Casimir inequalities for the spin-(½, 3/2) Heisenberg comb

Each cell n ∈ ℤ has spins aₙ and bₙ of lengths ½ and 3/2 (ħ = 1), and

H = Σₙ [4 aₙ·aₙ₊₁ + aₙ·bₙ].

Bound the ground-state energy per cell, e, in exact rationals by adding angular momenta.

Bounds and percentage ranges are rounded outwards (lower ends down, upper ends up), but a fraction's decimal after ≈ is rounded to the nearest. The gap and percentages come from the printed bounds.

Averaged over n, let x = ⟨aₙ·aₙ₊₁⟩ and y = ⟨aₙ·bₙ⟩, so that e = 4x + y. A block here is two groups of spins, with one coupling inside each and one between them. The pairs in a group of total length A add up to [A(A + 1) − Σs(s + 1)]/2, and groups of lengths A ≥ B have a scalar product in [−B(A + 1), AB]. A block's lowest level is a linear inequality on the means, and a linear program combines these.

Single bonds give x ≥ −3/4 and y ≥ −5/4, so e ≥ −3 − 5/4 = −17/4 = −4.25.

Blocks of three spins:
- a₂·(a₁ + a₃) ≥ −½×(1 + 1), so x ≥ −1/2 (the last optimum had −3/4).
- a₁·(b₁ + a₂) ≥ −½×(2 + 1), so x + y ≥ −3/2 (was −2).
Then e = 3x + (x + y) ≥ −3/2 − 3/2 = −3. An optimal point is x = −1/2, y = −1.

Blocks of four spins:
- a₂·(a₁ + b₂ + a₃) ≥ −½×(5/2 + 1), so 2x + y ≥ −7/4 (was −2).
Then e = 2x + (2x + y) ≥ −1 − 7/4 = −11/4 = −2.75. An optimal point is x = −1/2, y = −3/4. Such blocks of five or six gain nothing in x and y alone.

All two-group blocks of up to six among seven consecutive spins (ordered a₁, b₁, a₂, …), with 10 unknowns, stay at −11/4.

From above, take products of blocks in which two groups at full length are coupled to their least total spin. The projection theorem gives the moments, and a bond between blocks has their product. Periods of 1, 2, 3 and 4 cells were searched.
- Single spins, repeated every two cells: point a₁, b₂ up and b₁, a₂ down. Then x = −1/4 and y = −3/4, so e ≤ −7/4 = −1.75.
- Pairs: nothing lower was found.
- Up to five spins, repeated every four cells: couple a₂ + b₃ + a₄ (spin 5/2) with a₃ to total spin 2, pointing down, so that, for example, ⟨a₃·b₃⟩ = −21/20, ⟨a₂·a₃⟩ = −7/20, ⟨bᶻ₃⟩ = −7/5, ⟨aᶻ₂⟩ = −7/15 and ⟨aᶻ₃⟩ = 1/3; point a₁, b₂, b₄ up and b₁ down. Then x = (−2×7/30 − 2×7/20)/4 = −7/24 and y = (−3/4 − 2×7/10 − 21/20)/4 = −4/5, so e ≤ −59/30 ≈ −1.9667.

Numerically, locally translation-invariant density matrices on 8 spins certify e ≥ −2.460 (1 s for the best cluster tried), and a matrix-product state of bond dimension 32 certifies e ≤ −2.387 (1 s). The gap between the rational bounds −11/4 and −59/30 is 0.783, about 33% of |e| ≈ 2.387. By the numerical bounds, the rational lower bound's own error is 37 to 47% of that gap.

The matrix-product state has x = −0.386 and y = −0.842 (uncertified). Its excess over −11/4 is the sum of each inequality's slack times its multiplier:

inequality | slack | multiplier | product
x ≥ −1/2 | 0.114 | 2 | 0.228
2x + y ≥ −7/4 | 0.136 | 1 | 0.136

These products, from the rounded means, add up to 0.364.

With coupling J on the y bonds, e = 4x + Jy. The inequalities above give:

J | optimal x, y | e ≥
0 to 2 | −1/2, −3/4 | −2 − (3/4)J
2 to 16 | −1/4, −5/4 | −1 − (5/4)J